An electron around a charged core in a spherical shell with a Robin wall: local-energy bounds

In effective atomic units, H = −½∇² − 2/r acts in the 3D continuum region 1 < r < 4, with ∂ψ/∂r = ψ at r = 1 and ψ = 0 at r = 4. Bound E, the lowest level with ℓ = 1, from both sides. Levels are counted within that sector.

Bounds, including intermediate ones, are rounded outwards (lower ones down, upper ones up). Gaps and shortfalls come from the printed numbers.

Since −2/r ≥ −2, and the lowest level without it is at least 0.6397, E ≥ −1.361.

Put r = 1 + 3x and write the radial function as f(x)/r. On 0 < x < 1,
  Hf = [−(1 + 6x + 9x²)f″ − (18 + 108x)f]/(18 + 108x + 162x²).
The boundary conditions are f′(0) = 6f(0) and f(1) = 0. If f > 0 inside, E lies between the extremes of the local energy e = Hf/f (Barta). For e to stay finite, f needs f″(1) = 0.

For f = a₀ + a₁x + a₂x² + a₃x³ that means 6a₀ − a₁ = 0, a₀ + a₁ + a₂ + a₃ = 0 and a₂ + 3a₃ = 0, so f = 2 + 12x − 21x² + 7x³ = (1 − x)(2 + 14x − 7x²). Then e = (1 − 36x − 168x² + 126x³)/(6 + 78x + 285x² + 252x³ − 189x⁴), which is least near x = 0.28 and greatest at x = 0, so −0.358 ≤ E ≤ 1/6.

Degree 6 allows:
  f = (1 − x)(2 + 14x + 2x² − 24x³ + 21x⁴ − 6x⁵) = 2 + 12x − 12x² − 26x³ + 45x⁴ − 27x⁵ + 6x⁶,
  f′ = 12 − 24x − 78x² + 180x³ − 135x⁴ + 36x⁵,
  f″ = −24 − 156x + 540x² − 540x³ + 180x⁴,
  (18 + 108x + 162x²)·Hf = −12 − 132x − 468x² + 468x³ + 198x⁴ − 594x⁵ + 1188x⁶ − 648x⁷,
  e = (−2 − 24x − 102x² − 24x³ + 9x⁴ − 90x⁵ + 108x⁶)/(6 + 78x + 312x² + 342x³ − 315x⁴ − 288x⁵ + 459x⁶ − 162x⁷).
Expand both polynomials in x^j(1 − x)^(7 − j):
j | numerator | denominator | ratio
0 | −2 | 6 | −0.3333
1 | −38 | 120 | −0.3167
2 | −288 | 906 | −0.3179
3 | −964 | 3282 | −0.2937
4 | −1657 | 5943 | −0.2788
5 | −1629 | 5235 | −0.3112
6 | −809 | 2376 | −0.3405
7 | −125 | 432 | −0.2894
The denominators are positive, so f has no other zero and e is a weighted mean of the ratios. Rows 6 and 4 prove −0.3405 ≤ E ≤ −0.2788. Subdivision sharpens that to −0.3334 ≤ E ≤ −0.2893, with e least at x = 0.

The next level in the sector is Δ ≈ 1.31 higher. Polynomials fitted to flatten e about a numerical solution's energy, checked exactly, give:
degree | lower | upper | gap/Δ | seconds
5 | −0.356 | −0.259 | 0.074 | 0.009
7 | −0.3064 | −0.3038 | 0.0020 | 0.01
9 | −0.30552 | −0.30464 | 6.7e-4 | 0.01
11 | −0.30514 | −0.30500 | 1.1e-4 | 0.02
14 | −0.3050684 | −0.3050611 | 5.6e-6 | 0.02
17 | −0.30506490 | −0.30506451 | 3.0e-7 | 0.03

At E ≈ −0.3051 the eigenfunction's series begins 1 + 6x − 6.25x² − 12.5x³ + 20.0x⁴ + 7.82x⁵, and f/2 begins 1 + 6x − 6x² − 13x³ + 22.5x⁴ − 13.5x⁵. The printed f of degree 6 has ⟨r⟩ ≈ 2.167, against 2.167 for the eigenfunction (both uncertified). Its bounds are 0.034 Δ apart, while its mean energy is only 9.0e-6 Δ above E (from unrounded values). The comparison bound falls short of the best upper bound by 0.81 Δ (potential's minimum).

Local-energy bounds on the lowest level at four values of ℓ:
ℓ | lower | upper
0 | −0.5986 | −0.5985
1 | −0.3051 | −0.3050
2 | 0.1792 | 0.1793
3 | 0.7446 | 0.7447
So E lies above the lowest level of ℓ = 0, and below every level of ℓ = 2 and 3.